A moment bootstrap for the attractive Hubbard model on a branched chain with four sites per cell at n = 1

Spin-½ electrons move on an infinite one-dimensional lattice with sites A, B, C and D in each cell. Each cell's bonds, with the far end's cell offset in brackets, are of four types:
  α: A–C
  β: A–D
  γ: B–D
  δ: D–D(1)
Coordination numbers are 2 for A, 1 for B and C, and 4 for D.

  H = −Σ_bonds t T_ij + Σ_sites (U/2) q_i²,

with T_ij = Σ_σ (c†_iσ c_jσ + h.c.) and q_i = n_i − 1. Here t = 1 and U = −4. There is n = 1 electron per site, and e is the ground-state energy per site. Which families of operators raise the lower bound on e most?

Bounds on e are rounded outwards (lower ones down, upper ones up). Gaps and percentages come from the rounded bounds.

For any operators O_a, the matrix ⟨O_a† O_b⟩ is positive semidefinite. The expectation values (moments) of a ground state averaged over the symmetries of H, particle–hole included, obey this. So the least energy of all symmetric moments that do, and that have the given density, is a lower bound, which a sum of squares certifies. Sites are named by position, so B1 is site B of cell 1. The equations of motion
  [c↑(A0), H] = −4(n↓(A0) − ½) c↑(A0) − [c↑(C0) + c↑(D0)],
  [c↑(B0), H] = −4(n↓(B0) − ½) c↑(B0) − c↑(D0),
  [c↑(C0), H] = −c↑(A0) − 4(n↓(C0) − ½) c↑(C0)
suggest which O to try.

Positive density matrices on single bonds, kept throughout, give e ≥ −3.23607. At that optimum the amplitudes g = ⟨c†_i↑ c_j↑⟩ around site D have Σg² = 4 × 0.4472² ≈ 0.800, above Pauli's limit ⟨n↑⟩(1 − ⟨n↑⟩) = 0.500 × 0.500 ≈ 0.250. Operators are taken from windows: those of radius 0 to 4, counted in bonds, around the site C0 hold 1, 2, 3, 6 and 12 sites. Taking as O every c_i and c†_i in the largest window gives −2.89042. That optimum has Σg² = 0.285² + 0.290² + 2 × 0.201² ≈ 0.246. The site is empty, spin up, spin down or doubly occupied with probabilities 0.454, 0.046, 0.046 and 0.454, for which Cauchy–Schwarz allows 0.046(√0.454 + √0.454)² ≈ 0.084, so no state has these moments. Adding b_iσ = (2n_i,−σ − 1)c_iσ gives −2.63616. With windows of radius 0, 1, 2, 3 and 4 this bound is −3.23607, −3.23607, −3.06050, −2.65930 and −2.63616.

Upper bounds come from trial states. Uncorrelated sites, filled at random so as to minimize just the on-site terms, have energy −2. A BCS state (on-site pair amplitudes up to 0.44) gives e ≤ −2.45082. Matrix-product states of bond dimension 16, 40 and 100 give e ≤ −2.53663, −2.55679 and −2.55713. A gap is the distance from a lower bound to −2.55713, relative to the energy −2 + 2.55713 = 0.55713 gained over the uncorrelated sites.

Each round now tries every remaining family and keeps the best. One-site operators fill the window of radius 4, and the others that of radius 3, which has 5 bonds. Here a pair i, j is a bond; a triple i, j, k is any three connected sites; l is two bonds from i; S is the spin. Adjoints and all spin components are included. The 3-site ρ is the density matrix of the sites A0 B0 D0, A0 C0 D0, A0 D0 D1, B0 D0 D1 and D0 D1 D2. A ground state also has ⟨[H, O]⟩ = 0, which is tried for number-conserving O of low degree whose equation needs no new moments. Each entry is the rise of the rounded lower bound, in percent of the distance 0.07903 from −2.63616 to the upper bound, and 0 stands for anything under 0.05.
family | new moments at first | round 1 | round 2 | round 3 | round 4 | round 5 | round 6
{n_i, n_i², S_i, c†_i c_j} | 114 | 8.6 | 0.6 | 0 | 0 | 0.6 | 0.9
{c_i c_i, c_i c_j} | 36 | 0 | 0 | 0 | 0 | 0 | 0
q_i c_j | 64 | 16.6 | 11.6 | 1.3 | 0.2 | 0.4 | 4.4
S_i c_j | 68 | 31.5 | kept | kept | kept | kept | kept
c†_i c_j c_j | 60 | 17.2 | 9.0 | 1.0 | 0.1 | 0.9 | 1.6
S_i b_j | 68 | 22.3 | 24.3 | kept | kept | kept | kept
c†_i c_j c_k | 284 | 10.7 | 16.7 | 3.8 | 1.5 | 6.7 | kept
q_i q_j c_k | 259 | 0 | 0.1 | 0 | 0 | 0 | 2.8
c_i c_l | 34 | 0 | 0 | 0 | 0 | 0 | 0
q_i c_l | 88 | 7.0 | 2.3 | 0.1 | 0.1 | 0.1 | 1.2
S_i c_l | 102 | 3.6 | 22.9 | 6.4 | kept | kept | kept
3-site ρ | 178 | 23.0 | 13.1 | 3.0 | 0.5 | 1.5 | 2.1
⟨[H, O]⟩ = 0 | 0 | 1.0 | 4.2 | 1.9 | 4.3 | kept | kept
Once S_i c_j is in, the gain from S_i c_l grows from 3.6% to 22.9%. Most of what S_i c_l offered in round 2 is also supplied by S_i b_j. Most of what c†_i c_j c_k offered in round 2 is also supplied by S_i b_j.

In the ladder each row adds to those above it. The last columns are some uncertified means at one optimum. Sums and limits use their unrounded values.
added | moments | largest matrix | seconds for this solve alone | lower bound | gap | q_i² on D | T_ij on α | T_ij on β | T_ij on γ | T_ij on δ | Σg² | its Cauchy–Schwarz limit
bonds only | 28 | 4 | <0.1 | −3.23607 | 122% | 0.724 | 1.789 | 1.789 | 1.789 | 1.789 | 0.800 | 0.200
c_i | 36 | 12 | <0.1 | −2.89042 | 60% | 0.907 | 1.383 | 1.138 | 1.161 | 0.806 | 0.246 | 0.084
b_i | 68 | 24 | <0.1 | −2.63616 | 14% | 0.755 | 1.271 | 0.823 | 1.032 | 0.716 | 0.173 | 0.185
S_i c_j | 136 | 34 | <0.1 | −2.61128 | 9.7% | 0.732 | 1.272 | 0.791 | 1.002 | 0.777 | 0.177 | 0.196
S_i b_j | 211 | 44 | <0.1 | −2.59205 | 6.3% | 0.726 | 1.292 | 0.732 | 0.989 | 0.802 | 0.175 | 0.199
S_i c_l | 358 | 58 | 0.2 | −2.58699 | 5.4% | 0.731 | 1.306 | 0.709 | 1.016 | 0.785 | 0.173 | 0.197
⟨[H, O]⟩ = 0 | 358 | 58 | 0.2 | −2.58359 | 4.7% | 0.740 | 1.333 | 0.664 | 1.085 | 0.730 | 0.168 | 0.193
c†_i c_j c_k | 768 | 100 | 0.9 | −2.57829 | 3.8% | 0.720 | 1.340 | 0.661 | 1.099 | 0.742 | 0.172 | 0.202
q_i c_j | 838 | 110 | 1 | −2.57480 | 3.2% | 0.735 | 1.336 | 0.606 | 1.086 | 0.726 | 0.162 | 0.195
all the others at once | 1526 | 155 | 4 | −2.57065 | 2.4% | 0.735 | 1.343 | 0.600 | 1.105 | 0.701 | 0.160 | 0.195
A spin with four neighbours has Σ_j S_i·S_j ≥ −1.5. In the row 'c_i', site D holds a spin with probability 0.092, which allows −0.138, yet the sum is −0.236. The later rows respect this to 0.01 at that site.

From the bound −2.57480 after round 6, leaving out c†_i c_j c_k costs 0.00850; S_i c_j costs 0.00611; c_i costs 0.00528; ⟨[H, O]⟩ = 0 costs 0.00514; b_i costs 0.00413; q_i c_j costs 0.00349; S_i c_l costs 0.00203; S_i b_j costs 0.00135.

The gap 0.01352 of the best bound splits among the terms of H by the difference of their uncertified means:
term | coefficient per site | mean in the bound | in the best trial state | part of the gap
q_i² on A | −0.5 | 0.8105 | 0.8061 | 0.0022
q_i² on B | −0.5 | 0.8708 | 0.8561 | 0.0074
q_i² on C | −0.5 | 0.8511 | 0.8513 | −0.0001
q_i² on D | −0.5 | 0.7347 | 0.7370 | −0.0012
T_ij on α bonds | −0.25 | 1.3427 | 1.3307 | 0.0030
T_ij on β bonds | −0.25 | 0.5997 | 0.6342 | −0.0086
T_ij on γ bonds | −0.25 | 1.1052 | 1.1731 | −0.0170
T_ij on δ bonds | −0.25 | 0.7009 | 0.5896 | 0.0278

Result: −2.57065 ≤ e ≤ −2.55713, a gap of 2.4%. The best mean-field energy found, −2.45082, is too high by 0.10631 to 0.11983.